Local energies for the Ising model in a tilted field on an open chain of four sites

The bonds ⟨ij⟩ are 1–2, 2–3, 3–4. With Pauli matrices, H = Σ J ZᵢZⱼ − Σ h Xᵢ − Σ b Zᵢ. Enclose the lowest eigenvalue E₀ for
  (a) J = −3; h = 4; b = 1
  (b) J = −1; h = 4; b = 2 on sites 1, 4 and 3 elsewhere

Bounds are rounded outwards (lower ones down, upper ones up). Percentages come from the rounded numbers as printed.

(a) No off-diagonal element is positive, so by Perron–Frobenius some ground state is nonnegative and has every symmetry. Up to the site permutation (1 4)(2 3), the amplitudes (with their weights) are ψ₁ on ↑↑↑↑ (1), ψ₂ on ↓↑↑↑ (2), ψ₃ on ↑↓↑↑ (2), ψ₄ on ↓↓↑↑ (2), ψ₅ on ↓↑↓↑ (2), ψ₆ on ↓↑↑↓ (1), ψ₇ on ↑↓↓↑ (1), ψ₈ on ↓↓↓↑ (2), ψ₉ on ↓↓↑↓ (2), ψ₁₀ on ↓↓↓↓ (1). The weight w counts the configurations that share an amplitude. H is symmetric for the squared norm Σ wψ², and ⟨H⟩ = Σ wψ(Hψ)/Σ wψ². On the amplitudes, H acts as
  (Hψ)₁ = −13ψ₁ − 8ψ₂ − 8ψ₃
  (Hψ)₂ = −4ψ₁ − 5ψ₂ − 4ψ₄ − 4ψ₅ − 4ψ₆
  (Hψ)₃ = −4ψ₁ + ψ₃ − 4ψ₄ − 4ψ₅ − 4ψ₇
  (Hψ)₄ = −4ψ₂ − 4ψ₃ − 3ψ₄ − 4ψ₈ − 4ψ₉
  (Hψ)₅ = −4ψ₂ − 4ψ₃ + 9ψ₅ − 4ψ₈ − 4ψ₉
  (Hψ)₆ = −8ψ₂ + 3ψ₆ − 8ψ₉
  (Hψ)₇ = −8ψ₃ + 3ψ₇ − 8ψ₈
  (Hψ)₈ = −4ψ₄ − 4ψ₅ − 4ψ₇ − ψ₈ − 4ψ₁₀
  (Hψ)₉ = −4ψ₄ − 4ψ₅ − 4ψ₆ + 5ψ₉ − 4ψ₁₀
  (Hψ)₁₀ = −8ψ₈ − 8ψ₉ − 5ψ₁₀
The row sums are −29, −21, −15, −19, −7, −13, −13, −17, −11, −21, so E₀ ≥ −29 (Gershgorin).

For any positive ψ, the lowest level is a weighted average of the entry-by-entry ratios Hψ/ψ, as the overlap of ψ with that nonnegative ground state shows. So the least ratio is a lower bound (Barta), while ⟨H⟩ is an upper bound. ψ = (4, 2, 2, 2, 1, 1, 1, 1, 1, 1) gives Hψ = (−84, −42, −30, −30, −15, −21, −21, −21, −15, −21), with ratios −21, −21, −15, −15, −15, −21, −21, −21, −15, −21. The least gives E₀ ≥ −21, and ⟨H⟩ = (−336 − 168 − 120 − 120 − 30 − 21 − 21 − 42 − 30 − 21)/(16 + 8 + 8 + 8 + 2 + 1 + 1 + 2 + 2 + 1) = −909/49 ≤ −18.5510.

ψ = (17, 8, 6, 5, 3, 4, 4, 4, 3, 4) gives Hψ = (−333, −156, −110, −99, −57, −76, −68, −68, −49, −76), with ratios of about −19.59, −19.5, −18.33, −19.8, −19, −19, −17, −17, −16.33, −19. The least gives E₀ ≥ −99/5 = −19.8, and ⟨H⟩ = (−5661 − 2496 − 1320 − 990 − 342 − 304 − 272 − 544 − 294 − 304)/(289 + 128 + 72 + 50 + 18 + 16 + 16 + 32 + 18 + 16) ≤ −19.1251.

Hence −19.8 ≤ E₀ ≤ −19.1251, a gap of 11% of the trial energy's depth below the best unsymmetrized configuration (at −13). Numerically (uncertified) E₀ ≈ −19.1969, so the lower bound has 89% of the slack.

(b) Now
  (Hψ)₁ = −13ψ₁ − 8ψ₂ − 8ψ₃
  (Hψ)₂ = −4ψ₁ − 7ψ₂ − 4ψ₄ − 4ψ₅ − 4ψ₆
  (Hψ)₃ = −4ψ₁ − 3ψ₃ − 4ψ₄ − 4ψ₅ − 4ψ₇
  (Hψ)₄ = −4ψ₂ − 4ψ₃ − ψ₄ − 4ψ₈ − 4ψ₉
  (Hψ)₅ = −4ψ₂ − 4ψ₃ + 3ψ₅ − 4ψ₈ − 4ψ₉
  (Hψ)₆ = −8ψ₂ − ψ₆ − 8ψ₉
  (Hψ)₇ = −8ψ₃ + 3ψ₇ − 8ψ₈
  (Hψ)₈ = −4ψ₄ − 4ψ₅ − 4ψ₇ + 5ψ₈ − 4ψ₁₀
  (Hψ)₉ = −4ψ₄ − 4ψ₅ − 4ψ₆ + 5ψ₉ − 4ψ₁₀
  (Hψ)₁₀ = −8ψ₈ − 8ψ₉ + 7ψ₁₀
The row sums are −29, −23, −19, −17, −13, −17, −13, −11, −11, −9, so E₀ ≥ −29.

ψ = (6, 4, 3, 3, 2, 3, 2, 2, 2, 2) gives Hψ = (−134, −84, −61, −47, −38, −51, −34, −26, −30, −18), with ratios of about −22.33, −21, −20.33, −15.67, −19, −17, −17, −13, −15, −9. The least gives E₀ ≥ −67/3 ≥ −22.3334, and ⟨H⟩ = (−804 − 672 − 366 − 282 − 152 − 153 − 68 − 104 − 120 − 36)/(36 + 32 + 18 + 18 + 8 + 9 + 4 + 8 + 8 + 4) = −2757/145 ≤ −19.0137.

ψ = (20, 11, 8, 6, 5, 6, 4, 3, 3, 2) gives Hψ = (−412, −225, −164, −106, −85, −118, −76, −53, −61, −34), with ratios of about −20.6, −20.45, −20.5, −17.67, −17, −19.67, −19, −17.67, −20.33, −17. The least gives E₀ ≥ −103/5 = −20.6, and ⟨H⟩ = (−8240 − 4950 − 2624 − 1272 − 850 − 708 − 304 − 318 − 366 − 68)/(400 + 242 + 128 + 72 + 50 + 36 + 16 + 18 + 18 + 4) = −4925/246 ≤ −20.0203.

Hence −20.6 ≤ E₀ ≤ −20.0203, a gap of 8.3% of the trial energy's depth below the best unsymmetrized configuration (at −13). Numerically E₀ ≈ −20.1093, so the lower bound has 85% of the slack.